Temple's bound by hand for the lowest S level of (p̄, K⁻, ⁴He)

Particle 1 is an antiproton of mass 1.901, 2 is a kaon of mass 1, and 3 is a ⁴He nucleus of mass 7.55, idealized as nonrelativistic point charges in continuous space. With ħ, e and the kaon's mass set to 1,
H = p₁²/3.802 + p₂²/2 + p₃²/15.1 − 2/r₁ − 2/r₂ + 1/r₁₂,
where r₁ and r₂ are measured from particle 3 and p₃ = −p₁ − p₂.
The S sector has L = 0 and even parity. Its continuum starts at E∞ = −3.03725531…, the 1s energy of (p̄, ⁴He), whose reduced mass is about 1.519. Enclose its lowest level E₁ with a single exponential, relative to the binding energy B = E∞ − E₁.

Bounds are rounded outwards (lower ones down, upper ones up). Gaps and the final percentages come from the printed numbers.

Removing the recoil. Particle 3's kinetic energy and a share of particle 1's attraction form a hydrogenic problem, so p₃²/15.1 − 0.402/r₁ ≥ −7.55 × 0.402²/2. That leaves an atom with a fixed centre:
H ≥ H′ = p₁²/3.802 + p₂²/2 − 1.598/r₁ − 2/r₂ + 1/r₁₂ − 0.610055…

The next level. Removing the positive term 1/r₁₂ lowers the first levels to −5.03725… (1s1s), −3.53725… (1s2s) and −3.25947… (1s3s). On 1s1s and 1s2s, r₁₂ has the matrix D ≈ [0.9223, −0.2489; −0.2489, 3.049], and by Cauchy–Schwarz 1/r₁₂ is at least the operator that is D⁻¹ on them and 0 elsewhere (Bazley's projection). Adding D⁻¹ to their energies gives [−3.92858, 0.09050; 0.09050, −3.20189], with eigenvalues −3.9397 and −3.1908. 1s3s and the higher states stay put, so, rounding down, E₂ ≥ −3.26. With no level in between, (H − E₁)(H + 3.26) ≥ 0, which is Temple's E₁ ≥ ⟨H⟩ − σ²/(−3.26 − ⟨H⟩) for a state with ⟨H⟩ < −3.26 and variance σ².

An uncorrelated function. Take φ = exp(−3r₁ − 0.5r₂), with θᵢ the angle at particle i:
Hφ/φ ≈ −3.1047580 − 0.0245322/r₁ − 433/(302r₂) + 1/r₁₂ − (30/151) cos θ₃.
Here ⟨1/r₁⟩ = 3, ⟨1/r₂⟩ = 0.5, ⟨1/r₁₂⟩ = 165/343 and ⟨cos θ₃⟩ = 0, so ⟨H⟩ ≈ −3.1047580 − 0.0735966 − 0.7168874 + 0.4810496 = −3.4141924, which rounds up to −3.41419. Also ⟨1/r₁₂²⟩ = 666/1225 − (2592/42875) ln(6) ≈ 0.435353, ⟨1/r₁²⟩ = 18, ⟨1/(r₁r₁₂)⟩ = 72/49, ⟨1/r₂²⟩ = 0.5, ⟨1/(r₂r₁₂)⟩ = 39/98, ⟨cos² θ₃⟩ = 1/3 and ⟨cos θ₃/r₁₂⟩ = 18/343. The covariances of 1/r₁, 1/r₂, 1/r₁₂ and cos θ₃ are
[9.0000, 0, 0.026239, 0; 0, 0.25000, 0.15743, 0; 0.026239, 0.15743, 0.20394, 0.052478; 0, 0, 0.052478, 0.33333].
Weighted by the coefficients in Hφ/φ, the diagonal gives 0.005416 + 0.513928 + 0.203940 + 0.013157 and the cross terms −0.473578, so σ² ≈ 0.26286. Subtracting 0.26286/0.15419 gives −5.119 ≤ E₁ ≤ −3.41419.

A correlated function. Take φ = exp(−3r₁ − 1.5r₂ + 0.25r₁₂):
Hφ/φ ≈ −4.284897 − 0.024532/r₁ − 91/(302r₂) + 0.61849/r₁₂ + 0.39453 cos θ₁ + 0.375 cos θ₂ − (90/151) cos θ₃.
Here ⟨1/r₁⟩ = 28017/9682, ⟨1/r₂⟩ = 12465/9682, ⟨1/r₁₂⟩ = 19855/19364, ⟨cos θ₁⟩ = 2058/4841, ⟨cos θ₂⟩ = 4116/4841 and ⟨cos θ₃⟩ = −343/4841, so ⟨H⟩ ≈ −4.284897 − 0.070989 − 0.387937 + 0.634173 + 0.167722 + 0.318839 + 0.042230 = −3.580859, which rounds up to −3.5808. The covariances of 1/r₁, 1/r₂, 1/r₁₂, cos θ₁, cos θ₂ and cos θ₃ are
[8.55, −0.0444, 0.267, −0.358, 0.178, 0.0597; −0.0444, 1.74, 0.533, 0.178, −0.168, 0.0140; 0.267, 0.533, 0.759, −0.0487, −0.0974, 0.178; −0.358, 0.178, −0.0487, 0.273, −0.0325, −0.239; 0.178, −0.168, −0.0974, −0.0325, 0.0733, −0.0561; 0.0597, 0.0140, 0.178, −0.239, −0.0561, 0.327].
Weighted by the coefficients in Hφ/φ, the diagonal gives 0.0051 + 0.1580 + 0.2903 + 0.0425 + 0.0103 + 0.1162 and the cross terms −0.2737, so σ² ≈ 0.349. Subtracting 0.349/0.3208 gives −4.669 ≤ E₁ ≤ −3.5808.

For scale, a separate calculation with 126 Hylleraas terms gives −3.620720 ≤ E₁ ≤ −3.620667, whose upper end gives B ≈ 0.583. These are several choices of exp(−αr₁ − βr₂ + γr₁₂), some tuned on a coarse grid:
choice | α, β, γ | E₁ ≤ | σ² | E₁ ≥ | gap/B
hydrogenic | 3.0372…, 1.7660…, 0 | −3.4269 | 1.183 | −10.52 | 12
tuned for ⟨H⟩ at γ = 0 | 2.9, 1.2, 0 | −3.5911 | 0.6816 | −5.650 | 3.5
tuned for Temple at γ = 0 | 3, 0.5, 0 | −3.41419 | 0.26286 | −5.119 | 2.9
tuned for ⟨H⟩ | 2.9, 1.3, 0.1 | −3.5945 | 0.503 | −5.099 | 2.6
tuned for Temple | 3, 1.5, 0.25 | −3.5808 | 0.349 | −4.669 | 1.9
exact cusps | 3.0372…, 1.7660…, 0.6552… | −3.4623 | 0.857 | −7.70 | 7.3

One more term, ψ = (1 + t f) exp(−3r₁ − 1.5r₂ + 0.25r₁₂), with t chosen for the lower bound:
f | t | E₁ ≤ | σ² | E₁ ≥ | gap/B
r₁₂² | −0.036 | −3.5778 | 0.3123 | −4.561 | 1.7
r₁r₂ cos θ₃ | 0.19 | −3.604 | 0.216 | −4.232 | 1.1
(r₁ − r₂)² | 0.041 | −3.5888 | 0.311 | −4.535 | 1.6
r₂² | 0.16 | −3.567 | 0.27046 | −4.448 | 1.5
The table leaves out f = r₁₂, r₁r₂, r₁, r₂ and (r₁₂ − r₂), each of which removes under 3% of the lower bound's error. For f = r₁r₂ cos θ₃, in Lehmann's form, E₁ ≥ −3.26 + ‖(H + 3.26)ψ‖²/⟨ψ|H + 3.26|ψ⟩ ≈ −3.26 − (0.4521 − 1.279t + 3.358t²)/(0.3209 + 0.2450t − 0.7629t²), which at t = 0.19 is at least −4.232.

Measured from −3.620667, that function's upper bound is 2.9% of B higher and its lower bound 105% lower, against 240% without repulsion. Bazley's small matrix itself gives E₁ ≥ −3.940, which is 55% lower, and so beats every Temple bound from these one- and two-term functions.